The ground state's angular momentum in a quantum ring in a non-uniform field

The Hamiltonian H = (−i∇ − A)² acts on the continuum ring 2/3 < r < 1, with ∂ψ/∂r = 0 at r = 2/3 and ψ = 0 at r = 1. The field is B = 12r², in the hole too, so A_φ = 3r³. Which angular factor e^(imφ) has the lowest level E, and what is E?

Bounds are rounded outwards (lower ones down, upper ones up). Gaps come from the printed numbers.

The enclosed flux is Φ = 3r⁴ quanta, and sector m has the potential (m − Φ)²/r². Since 16/27 ≤ Φ ≤ 3, any m < 0 or m > 3 has a higher potential everywhere than the nearer of those two, and can't be lowest. Put r = 2/3 + (1/3)x and call the radial function f(x). For f > 0 obeying the boundary conditions, a sector's lowest level lies within the range of Hf/f (Barta). When its numerator and denominator are expanded in x^j(1 − x)^(n − j), with n the larger degree, Hf/f is a weighted mean of the ratios of their coefficients. Numerical solutions suggest separating the sectors at 27.3.

m = 1: Hf = [−(2916 + 2916x + 729x²)f″ − (1458 + 729x)f′ + (121 − 704x + 496x² + 1360x³ + 1066x⁴ + 448x⁵ + 112x⁶ + 16x⁷ + x⁸)f]/(324 + 324x + 81x²), with f′(0) = 0.
  f = (1 − x)(13 + 13x − 6x² − 4x³ + 2x⁴), f′ = −38x + 6x² + 24x³ − 10x⁴,
  Hf/f = (112381 + 234449x + 40310x² − 69818x³ − 4830x⁴ + 8130x⁵ − 3564x⁶ − 2568x⁷ − 111x⁸ + 365x⁹ + 154x¹⁰ + 28x¹¹ + 2x¹²)/(4212 + 8424x + 3321x² − 2187x³ − 1134x⁴ + 324x⁵ + 162x⁶).
The ratios are 112381/4212 ≈ 26.68, 1583021/58968 ≈ 26.85, 10036395/373977 ≈ 26.84, 37951797/1420983 ≈ 26.71, 95493438/3603528 ≈ 26.50, 168667164/6426864 ≈ 26.24, 214673976/8268156 ≈ 25.96, 198558540/7733394 ≈ 25.68, 132544836/5221098 ≈ 25.39, 62297424/2482488 ≈ 25.09, 19569276/789507 ≈ 24.79, 3687282/150903 ≈ 24.43, 314928/13122 ≈ 24.00, all below 27.3.

m = 0: Hf = [−(1458 + 729x)f″ − 729f′ + (128 + 448x + 672x² + 560x³ + 280x⁴ + 84x⁵ + 14x⁶ + x⁷)f]/(162 + 81x).
  f = (1 − x)(13 + 13x − 7x² − 2x³ + x⁴), f′ = −40x + 15x² + 12x³ − 5x⁴,
  Hf/f = (59984 + 80388x + 1271x² − 5601x³ + 5448x⁴ − 84x⁵ − 1134x⁶ − 393x⁷ + 27x⁸ + 49x⁹ + 12x¹⁰ + x¹¹)/(2106 + 3159x − 81x² − 891x³ + 81x⁵).
The ratios are 59984/2106 ≈ 28.48, 740212/26325 ≈ 28.12, 4104271/147339 ≈ 27.86, 13520658/488025 ≈ 27.70, 29447676/1064016 ≈ 27.68, 44582076/1604691 ≈ 27.78, 47929644/1709424 ≈ 28.04, 36627633/1287009 ≈ 28.46, 19513143/671490 ≈ 29.06, 6905088/231336 ≈ 29.85, 1460916/47385 ≈ 30.83, 139968/4374 ≈ 32.00, all above 27.3.

m = 2: Hf = [−(2916 + 2916x + 729x²)f″ − (1458 + 729x)f′ + (1444 − 2432x − 800x² + 928x³ + 1012x⁴ + 448x⁵ + 112x⁶ + 16x⁷ + x⁸)f]/(324 + 324x + 81x²).
  f = (1 − x)(29 + 29x − 8x² − 12x³ + 4x⁴), f′ = −74x − 12x² + 64x³ − 20x⁴,
  Hf/f = (257660 + 580792x + 139664x² − 142876x³ + 24720x⁴ + 34788x⁵ − 6192x⁶ − 8304x⁷ − 1731x⁸ + 349x⁹ + 248x¹⁰ + 52x¹¹ + 4x¹²)/(9396 + 18792x + 9153x² − 4131x³ − 3240x⁴ + 324x⁵ + 324x⁶).
The ratios are 257660/9396 ≈ 27.42, 3672712/131544 ≈ 27.92, 23533936/836001 ≈ 28.15, 89882524/3188079 ≈ 28.19, 228396096/8123166 ≈ 28.12, 407576772/14567040 ≈ 27.98, 524661084/18850806 ≈ 27.83, 491654988/17736894 ≈ 27.72, 333341973/12043404 ≈ 27.68, 159662421/5755536 ≈ 27.74, 51328161/1837809 ≈ 27.93, 9948663/352107 ≈ 28.25, 879174/30618 ≈ 28.71, all above 27.3.

m = 3: Hf = [−(2916 + 2916x + 729x²)f″ − (1458 + 729x)f′ + (4225 − 4160x − 2096x² + 496x³ + 958x⁴ + 448x⁵ + 112x⁶ + 16x⁷ + x⁸)f]/(324 + 324x + 81x²).
  f = (1 − x)(4 + 4x − x² − x³), f′ = −10x + 4x³,
  Hf/f = (46060 + 73160x + 23239x² + 5199x³ + 12072x⁴ + 7224x⁵ + 786x⁶ − 894x⁷ − 492x⁸ − 124x⁹ − 17x¹⁰ − x¹¹)/(1296 + 2592x + 1296x² − 324x³ − 405x⁴ − 81x⁵).
The ratios are 46060/1296 ≈ 35.54, 579820/16848 ≈ 34.41, 3288139/98496 ≈ 33.38, 11106450/341820 ≈ 32.49, 24869268/782379 ≈ 31.79, 38832696/1239948 ≈ 31.32, 43232940/1388097 ≈ 31.15, 34389360/1097226 ≈ 31.34, 19193112/599805 ≈ 32.00, 7170444/215784 ≈ 33.23, 1615464/45927 ≈ 35.17, 166212/4374 ≈ 38.00, all above 27.3.

So the ground state has m = 1. Polynomials fitted to flatten Hf/f about the numerical energies, checked exactly, for it and for m = 2, which lies about 1.60 higher:
degree | E ≥ | E ≤ | m = 2 level ≥ | ≤ | E's gap/splitting | seconds
3 | 24.9 | 30.0 | 24.6 | 33.6 | 3.2 | 0.01
4 | 24.6 | 30.0 | 26.1 | 31.6 | 3.4 | 0.02
6 | 26.281 | 26.347 | 27.876 | 27.951 | 0.041 | 0.02
8 | 26.31396 | 26.31445 | 27.91414 | 27.91432 | 3.1e-4 | 0.03
11 | 26.31420046 | 26.31420093 | 27.91422752 | 27.91422803 | 2.9e-7 | 0.05

The candidate sectors' lowest levels are about 28.157 (m = 0), 26.314 (m = 1), 27.914 (m = 2) and 32.927 (m = 3).

The lowest sector as B is scaled:
factor | m | lower | upper
0.3 | 0 | 26.2443 | 26.2444
0.55 | 1 | 26.4529 | 26.4530
0.85 | 1 | 26.2659 | 26.2660
1 | 1 | 26.3142 | 26.3143
1.1 | 1 | 26.3986 | 26.3987
So E is lower at factor 0.85 than at 0.55, although the field is stronger.